H₆⁵⁺ as a ladder, lowest π state: a lower bound from the local energy of a combination of Slater functions

An electron moves around these fixed nuclei, with positions (x, y, z) in bohr:
  1: charge 1 at (1.4, 0.7, 0)
  2: charge 1 at (1.4, −0.7, 0)
  3: charge 1 at (0, 0.7, 0)
  4: charge 1 at (0, −0.7, 0)
  5: charge 1 at (−1.4, 0.7, 0)
  6: charge 1 at (−1.4, −0.7, 0)
E is the lowest level that is odd in z. In atomic units, without the constant repulsion between the nuclei, H = −∇²/2 + V, where V is the sum over the nuclei of −(charge)/(distance from the nucleus). The lowest such state is χ = z times a positive function, as it has no nodes beyond those that its symmetry forces. Since ∇²χ = 0, ∇²(χf) = χΔf, where Δf = ∇²f + 2∇χ·∇f/χ.
A variational calculation with many Gaussians gives E ≈ −2.2621 (computed). The task is to prove a lower bound without a basis set.

Terms that are alike share a coefficient, and are written as sums:
  Σ is over all the nuclei
  Σ_A is over nuclei 1, 2, 5 and 6
  Σ_B is over nuclei 3 and 4
  Σ_K is over the pairs (1, 2) and (5, 6), 1.4 apart
  Σ_L is over the pairs (1, 3), (2, 4), (5, 3) and (6, 4), 1.4 apart
  Σ_M is over the pair (3, 4), 1.4 apart
  Σ_N is over the pairs (1, 4), (2, 3), (5, 4) and (6, 3), 2.0 apart
  Σ_U is over the triples (1, 3, 4), (2, 4, 3), (5, 3, 4) and (6, 4, 3)
Inside a sum, a, b and d are the electron's distances from the first, second and third nucleus. So |∇a| = 1 and Δa = 4/a, and c = ∇a·∇b is the cosine of the angle between the directions to the two nuclei. Also r² = x² + y² + z².

For a positive function P, which may have cusps but no kink across a surface, the local energy of φ = χP is
  W = Hφ/φ = V − ΔP/(2P).
For any state ψ of this symmetry, integration by parts gives ⟨ψ|H − W|ψ⟩ = ∫|∇ψ − ψ∇φ/φ|²/2 ≥ 0, so E ≥ inf W (Barta's inequality). If P is a linear combination of fixed functions, W ≥ a given bound is one linear constraint on the coefficients for each point, so the best bound comes from linear programs, and needs no integrals. Only a few constraints are active. Adding a multiple of f to P changes W at the rate ((V − W)f − Δf/2)/P. The sum of these rates, weighted by the active constraints' Lagrange multipliers, is the rate at which the best bound starts to change, so it gives the coefficient's sign. The exception is an f that outgrows P far away, as a negative coefficient would then make P negative. Limits are for ε → 0⁺. Where W diverges, the constraint is that its leading coefficient is not negative, and the rates are those of that coefficient. The rates use the printed coefficients. Multipliers and optimized values are only computed. The multipliers add up to 1, apart from those where W diverges, and negligible ones are left out. “Proved” means that P > 0 and W ≥ the bound were verified for all configurations by interval arithmetic on boxes, with 1/r as a coordinate far away, and with each pole bounded through its coefficient. Proved bounds are rounded down, and the gaps and their percentages come from the bounds and E as printed.

Far away, W tends to −k²/2 if P falls off as exp(−kr), so the bound can only approach E if k ≤ √(−2E) ≈ 2.13. Start with equal orbitals on all the nuclei, P = Σ(exp(−1.9a)). At a nucleus, W has a pole with coefficient 3.8/P minus the charge. For one nucleus of each kind:
  nucleus 1: P ≈ 1.171, coefficient 2.245
  nucleus 3: P ≈ 1.256, coefficient 2.025
No pole is negative, and E ≥ −3.04 is proved, which leaves a gap of 0.78 to the computed E. W is lowest at (0.6, 0, 0), 0.92 from nuclei 3 and 4, which is constraint (1).

Each new term comes from a scan of simple ones, with exponents and constants sized from the variational calculation. Every candidate in turn is added, with all the coefficients roughly optimized, and is set aside if that fails or makes them very large. One of the rest is picked by how close its bound comes to the computed E, with a penalty for a long formula. The other candidates shown are sampled afterwards, favouring those that gain, but leaving out any that beat it or nearly tie. Pairs of the candidates shown are tried too, though some may be skipped. A pair is kept only if it looks clearly better than those tried that include the term picked and have no tiny coefficient. The search also tries dropping a term that it added earlier. These tries are reported only when they are adopted.

Round 1. About 120 candidates are tried for a term βf, including these:
  f = Σ_U(exp(−0.64a − 0.64b − 0.64d)).
  f = Σ_N((a − b) exp(−1.9a)), Δf = Σ_N((4/a − 7.6(a − b)/a − 4/b + 3.8(c − 1) + 3.61(a − b)) exp(−1.9a)).
  f = Σ_L((b² − a²) exp(−6b)), Δf = Σ_L((24a²/b − 48b − 36a² + 24ac + 36b²) exp(−6b)).
  f = Σ_A(a² exp(−6a)), Δf = Σ_A((10 − 48a + 36a²) exp(−6a)).
  f = Σ_A(a exp(−6a)), Δf = Σ_A((4/a − 36 + 36a) exp(−6a)).
  f = Σ_B(a² exp(−1.9a)), Δf = Σ_B((10 − 15.2a + 3.61a²) exp(−1.9a)). It outgrows P far away, so β ≥ 0.
  f = Σ_K(b² exp(−1.9a) + a² exp(−1.9b)), Δf = Σ_K((10 − 7.6b²/a + 3.61b² − 7.6bc) exp(−1.9a) + (10 − 7.6a²/b + 3.61a² − 7.6ac) exp(−1.9b)). It outgrows P far away, so β ≥ 0.
With all the coefficients optimized again:
  f | rate at (1) | best β | bound
  Σ_U(exp(−0.64a − 0.64b − 0.64d)) | 0.98 | 6.9 | −2.42
  Σ_N((a − b) exp(−1.9a)) | 1.7 | 0.35 | −2.69
  Σ_L((b² − a²) exp(−6b)) | 0.33 | 0.059 | −3.01
  Σ_A(a² exp(−6a)) | −0.011 | −9.6 | −2.94
  Σ_A(a exp(−6a)) | −0.027 | −4.4 | −2.91
  Σ_B(a² exp(−1.9a)) | −0.64 | no gain (meaning under about 1% of what is left to gain)
  Σ_K(b² exp(−1.9a) + a² exp(−1.9b)) | −2.3 | no gain
Keep Σ_U(exp(−0.64a − 0.64b − 0.64d)), so that P = Σ(exp(−1.9a)) + β Σ_U(exp(−0.64a − 0.64b − 0.64d)).
With β = 7, E ≥ −2.42 is proved, which leaves a gap of 0.16.
At the optimum, the active constraint is:
  (1) (1.3, 0, 1.1), 1.3 from nuclei 1 and 2: multiplier 1

Round 2. About 120 candidates are tried for a term γf, including these:
  f = Σ_B(a³ exp(−1.9a)), Δf = Σ_B((18a − 19a² + 3.61a³) exp(−1.9a)). It outgrows P far away, so γ ≥ 0.
  f = Σ_M(exp(−0.95a − 0.95b)/(a + b)), Δf = Σ_M((−3.8/(a(a + b)) − 3.8/(b(a + b)) + 1.805(1 + c)/(a + b) − 4/(a(a + b)²) − 4/(b(a + b)²) + 3.8(1 + c)/(a + b)² + 4(1 + c)/(a + b)³) exp(−0.95a − 0.95b)).
  f = Σ_M(exp(−1.9a − 0.95b) + exp(−0.95a − 1.9b)), Δf = Σ_M((−7.6/a − 3.8/b + 0.9025(5 + 4c)) exp(−1.9a − 0.95b) + (−3.8/a − 7.6/b + 0.9025(5 + 4c)) exp(−0.95a − 1.9b)).
  f = Σ_N((b² − a²) exp(−3b)), Δf = Σ_N((12a²/b − 24b − 9a² + 12ac + 9b²) exp(−3b)).
With all the coefficients optimized again:
  f | rate at (1) | best γ | bound
  Σ_B(a³ exp(−1.9a)) | −0.062 | no gain
  Σ_M(exp(−0.95a − 0.95b)/(a + b)) | −0.0073 | −4.6 | −2.389
  Σ_M(exp(−1.9a − 0.95b) + exp(−0.95a − 1.9b)) | −0.014 | −4.1 | −2.366
  Σ_N((b² − a²) exp(−3b)) | 0.12 | 0.080 | −2.410
Keep Σ_M(exp(−1.9a − 0.95b) + exp(−0.95a − 1.9b)), so that P = Σ(exp(−1.9a)) + β Σ_U(exp(−0.64a − 0.64b − 0.64d)) + γ Σ_M(exp(−1.9a − 0.95b) + exp(−0.95a − 1.9b)).
With γ = −4 and β = 7.2, E ≥ −2.367 is proved, which leaves a gap of 0.10.
At the optimum, the active constraints are:
  (1) (1.4, 0, 1.2), 1.4 from nuclei 1 and 2: multiplier 0.97
  (2) (0, 0.3, 0), 0.40 from nucleus 3: multiplier 0.03

Round 3. About 120 candidates are tried for a term δf, including these:
  f = Σ_L(exp(−1.5a − 1.5b)), Δf = Σ_L((−6/a − 6/b + 4.5 + 4.5c) exp(−1.5a − 1.5b)).
  f = Σ_M(exp(−1.5a − 1.5b)), Δf = Σ_M((−6/a − 6/b + 4.5 + 4.5c) exp(−1.5a − 1.5b)).
  f = x² exp(−1.9√(5 + r²))/(5 + r²), Δf = (2/(5 + r²) − 17.1x²/((5 + r²)√(5 + r²)) − 18x²/(5 + r²)² + 3.61r²x²/(5 + r²)² + 9.5r²x²/((5 + r²)²√(5 + r²)) + 8r²x²/(5 + r²)³) exp(−1.9√(5 + r²)).
  f = Σ_M(exp(−3a − 3b)), Δf = Σ_M((−12/a − 12/b + 18 + 18c) exp(−3a − 3b)).
  f = x² exp(−1.9√(2 + r²))/(2 + r²), Δf = (2/(2 + r²) − 17.1x²/((2 + r²)√(2 + r²)) − 18x²/(2 + r²)² + 3.61r²x²/(2 + r²)² + 9.5r²x²/((2 + r²)²√(2 + r²)) + 8r²x²/(2 + r²)³) exp(−1.9√(2 + r²)).
With all the coefficients optimized again:
  f | rates at (1), (2) | weighted sum | best δ | bound
  Σ_L(exp(−1.5a − 1.5b)) | −0.017, 0.073 | −0.014 | −1.4 | −2.346
  Σ_M(exp(−1.5a − 1.5b)) | −0.0055, 0.21 | 0.00097 | no gain
  x² exp(−1.9√(5 + r²))/(5 + r²) | 0.0014, −0.00068 | 0.0013 | 12 | −2.354
  Σ_M(exp(−3a − 3b)) | −0.000095, 0.066 | 0.0019 | 33 | −2.340
  x² exp(−1.9√(2 + r²))/(2 + r²) | 0.0067, −0.0078 | 0.0063 | 2.8 | −2.353
Keep Σ_M(exp(−3a − 3b)), so that P = Σ(exp(−1.9a)) + β Σ_U(exp(−0.64a − 0.64b − 0.64d)) + γ Σ_M(exp(−1.9a − 0.95b) + exp(−0.95a − 1.9b)) + δ Σ_M(exp(−3a − 3b)).
With δ = 30, γ = −6 and β = 7, E ≥ −2.342 is proved, which leaves a gap of 0.080.
At the optimum, the active constraints are:
  (1) (1.5, 0, 1.3), 1.5 from nuclei 1 and 2: multiplier 0.87
  (2) (0, 0.5, 0.64), 0.67 from nucleus 3: multiplier 0.13

Round 4. So far k = 1.9. Try other values in P = Σ(exp(−ka)) + β Σ_U(exp(−ka/3 − kb/3 − kd/3)) + γ Σ_M(exp(−ka − 0.5kb) + exp(−0.5ka − kb)) + δ Σ_M(exp(−3a − 3b)), with k/3 rounded up to two digits, optimizing the coefficients for each:
  k = 1.5: −2.748
  k = 1.7: set aside (meaning that the optimization failed, or made a coefficient far larger)
  k = 1.8: −2.376
  k = 1.9: −2.340
  k = 2.1: −2.506
So k stays at 1.9.

Round 5. About 120 candidates are tried for a term ηf, including these:
  f = Σ_L(a² exp(−1.9b)), Δf = Σ_L((10 − 7.6a²/b + 3.61a² − 7.6ac) exp(−1.9b)). It outgrows P far away, so η ≥ 0.
  f = Σ_L(a exp(−1.9b)), Δf = Σ_L((4/a − 7.6a/b + 3.61a − 3.8c) exp(−1.9b)). It outgrows P far away, so η ≥ 0.
  f = Σ_L(ab exp(−0.95a − 0.95b)), Δf = Σ_L((4a/b + 4b/a − 1.9a(3 + c) − 1.9b(3 + c) + 2c + 1.805ab(1 + c)) exp(−0.95a − 0.95b)). It outgrows P far away, so η ≥ 0.
  f = Σ_K((a − b)² exp(−0.95a − 0.95b)), Δf = Σ_K((8(a − b)/a − 3.8(a − b)²/a − 8(a − b)/b − 3.8(a − b)²/b + 4(1 − c) + 1.805(1 + c)(a − b)²) exp(−0.95a − 0.95b)).
  f = Σ_N(ab exp(−0.95a − 0.95b)), Δf = Σ_N((4a/b + 4b/a − 1.9a(3 + c) − 1.9b(3 + c) + 2c + 1.805ab(1 + c)) exp(−0.95a − 0.95b)). It outgrows P far away, so η ≥ 0.
  f = Σ_N((a − b) exp(−1.9a)).
With all the coefficients optimized again:
  f | rates at (1), (2) | weighted sum | best η | bound
  Σ_L(a² exp(−1.9b)) | −0.081, 0.080 | −0.060 | no gain
  Σ_L(a exp(−1.9b)) | −0.087, 0.36 | −0.029 | no gain
  Σ_L(ab exp(−0.95a − 0.95b)) | 0.089, −0.35 | 0.032 | no gain
  Σ_K((a − b)² exp(−0.95a − 0.95b)) | −0.088, −0.019 | −0.079 | −0.54 | −2.318
  Σ_N(ab exp(−0.95a − 0.95b)) | 0.11, −0.33 | 0.053 | no gain
  Σ_N((a − b) exp(−1.9a)) | 0.10, 0.092 | 0.099 | 0.22 | −2.319
Keep Σ_K((a − b)² exp(−0.95a − 0.95b)), so that P = Σ(exp(−1.9a)) + β Σ_U(exp(−0.64a − 0.64b − 0.64d)) + γ Σ_M(exp(−1.9a − 0.95b) + exp(−0.95a − 1.9b)) + δ Σ_M(exp(−3a − 3b)) + η Σ_K((a − b)² exp(−0.95a − 0.95b)).
With η = −0.5, δ = 40, γ = −7 and β = 8.5, E ≥ −2.318 is proved, which leaves a gap of 0.056.
At the optimum, the active constraints are:
  (1) (0.5, 1.6, 1.6), 1.9 from nucleus 3: multiplier 0.89
  (2) (0, 0.6, 0.6), 0.61 from nucleus 3: multiplier 0.11

Round 6. About 120 candidates are tried for a term ζf, including these:
  f = Σ_M((a + b)² exp(−0.95a − 0.95b)), Δf = Σ_M((8(a + b)/a − 3.8(a + b)²/a + 8(a + b)/b − 3.8(a + b)²/b + 4(1 + c) − 7.6(1 + c)(a + b) + 1.805(1 + c)(a + b)²) exp(−0.95a − 0.95b)). It outgrows P far away, so ζ ≥ 0.
  f = Σ_L(exp(−1.9b)/(5 + a)), Δf = Σ_L((−7.6/(b(5 + a)) + 3.61/(5 + a) − 4/(a(5 + a)²) + 3.8c/(5 + a)² + 2/(5 + a)³) exp(−1.9b)).
  f = Σ_N(exp(−0.95a − 1.9b)), Δf = Σ_N((−3.8/a − 7.6/b + 0.9025(5 + 4c)) exp(−0.95a − 1.9b)).
  f = Σ_L(exp(−1.9a)/(2 + b)), Δf = Σ_L((−7.6/(a(2 + b)) + 3.61/(2 + b) − 4/(b(2 + b)²) + 3.8c/(2 + b)² + 2/(2 + b)³) exp(−1.9a)).
  f = Σ_L((a + b) exp(−0.95a − 0.95b)), Δf = Σ_L((4/a − 3.8(a + b)/a + 4/b − 3.8(a + b)/b − 3.8(1 + c) + 1.805(1 + c)(a + b)) exp(−0.95a − 0.95b)). It outgrows P far away, so ζ ≥ 0.
With all the coefficients optimized again:
  f | rates at (1), (2) | weighted sum | best ζ | bound
  Σ_M((a + b)² exp(−0.95a − 0.95b)) | 0.37, −0.40 | 0.29 | 0.12 | −2.307
  Σ_L(exp(−1.9b)/(5 + a)) | −0.0017, 0.064 | 0.0055 | 0.87 | −2.315
  Σ_N(exp(−0.95a − 1.9b)) | −0.014, 0.066 | −0.0052 | −3.2 | −2.303
  Σ_L(exp(−1.9a)/(2 + b)) | −0.0088, −0.023 | −0.010 | −1.8 | −2.304
  Σ_L((a + b) exp(−0.95a − 0.95b)) | 0.22, −0.15 | 0.18 | 0.42 | −2.298
Keep Σ_L((a + b) exp(−0.95a − 0.95b)), so that P = Σ(exp(−1.9a)) + β Σ_U(exp(−0.64a − 0.64b − 0.64d)) + γ Σ_M(exp(−1.9a − 0.95b) + exp(−0.95a − 1.9b)) + δ Σ_M(exp(−3a − 3b)) + η Σ_K((a − b)² exp(−0.95a − 0.95b)) + ζ Σ_L((a + b) exp(−0.95a − 0.95b)).
With ζ = 0.4, η = −0.8, δ = 30, γ = −6.9 and β = 10.1, E ≥ −2.299 is proved, which leaves a gap of 0.037.
At the optimum, the active constraints are:
  (1) (0, 0, 1.7), 1.8 from nuclei 3 and 4: multiplier 0.76
  (2) (1.3, 0.7, 1), 1.0 from nucleus 1: multiplier 0.17
  (3) (0, 0.8, 0.4), 0.41 from nucleus 3: multiplier 0.07

Round 7. About 120 candidates are tried for a term κf, including these:
  f = Σ_N(exp(−1.5a − 1.5b)), Δf = Σ_N((−6/a − 6/b + 4.5 + 4.5c) exp(−1.5a − 1.5b)).
  f = Σ_K((a − b) exp(−1.9a) + (b − a) exp(−1.9b)), Δf = Σ_K((4/a − 7.6(a − b)/a − 4/b + 3.8(c − 1) + 3.61(a − b)) exp(−1.9a) + (−4/a + 4/b − 7.6(b − a)/b + 3.8(c − 1) + 3.61(b − a)) exp(−1.9b)).
  f = Σ_N((a + b) exp(−0.95a − 0.95b)), Δf = Σ_N((4/a − 3.8(a + b)/a + 4/b − 3.8(a + b)/b − 3.8(1 + c) + 1.805(1 + c)(a + b)) exp(−0.95a − 0.95b)).
  f = Σ_M(ab exp(−0.95a − 0.95b)), Δf = Σ_M((4a/b + 4b/a − 1.9a(3 + c) − 1.9b(3 + c) + 2c + 1.805ab(1 + c)) exp(−0.95a − 0.95b)). It outgrows P far away, so κ ≥ 0.
  f = Σ_N(exp(−3a − 3b)), Δf = Σ_N((−12/a − 12/b + 18 + 18c) exp(−3a − 3b)).
With all the coefficients optimized again:
  f | rates at (1), (2), (3) | weighted sum | best κ | bound
  Σ_N(exp(−1.5a − 1.5b)) | −0.0085, −0.0027, 0.021 | −0.0054 | −2.5 | −2.289
  Σ_K((a − b) exp(−1.9a) + (b − a) exp(−1.9b)) | 0.017, −0.046, 0.039 | 0.0078 | no gain
  Σ_N((a + b) exp(−0.95a − 0.95b)) | 0.052, 0.016, −0.17 | 0.030 | 0.45 | −2.293
  Σ_M(ab exp(−0.95a − 0.95b)) | 0.037, −0.011, −0.19 | 0.013 | 0.10 | −2.298
  Σ_N(exp(−3a − 3b)) | −0.00013, −0.00046, 0.00026 | −0.00016 | −9.8 | −2.297
Keep Σ_N(exp(−1.5a − 1.5b)), so that P = Σ(exp(−1.9a)) + β Σ_U(exp(−0.64a − 0.64b − 0.64d)) + γ Σ_M(exp(−1.9a − 0.95b) + exp(−0.95a − 1.9b)) + δ Σ_M(exp(−3a − 3b)) + η Σ_K((a − b)² exp(−0.95a − 0.95b)) + ζ Σ_L((a + b) exp(−0.95a − 0.95b)) + κ Σ_N(exp(−1.5a − 1.5b)).
With κ = −2.5, ζ = 0.13, η = −0.8, δ = 24, γ = −5.8 and β = 8.32, E ≥ −2.29 is proved, which leaves a gap of 0.028.

In all, P = Σ(exp(−1.9a)) + 8.32 Σ_U(exp(−0.64a − 0.64b − 0.64d)) − 5.8 Σ_M(exp(−1.9a − 0.95b) + exp(−0.95a − 1.9b)) + 24 Σ_M(exp(−3a − 3b)) − 0.8 Σ_K((a − b)² exp(−0.95a − 0.95b)) + 0.13 Σ_L((a + b) exp(−0.95a − 0.95b)) − 2.5 Σ_N(exp(−1.5a − 1.5b))
gives E ≥ −2.29. The gap is 1.2% of the binding energy, −E.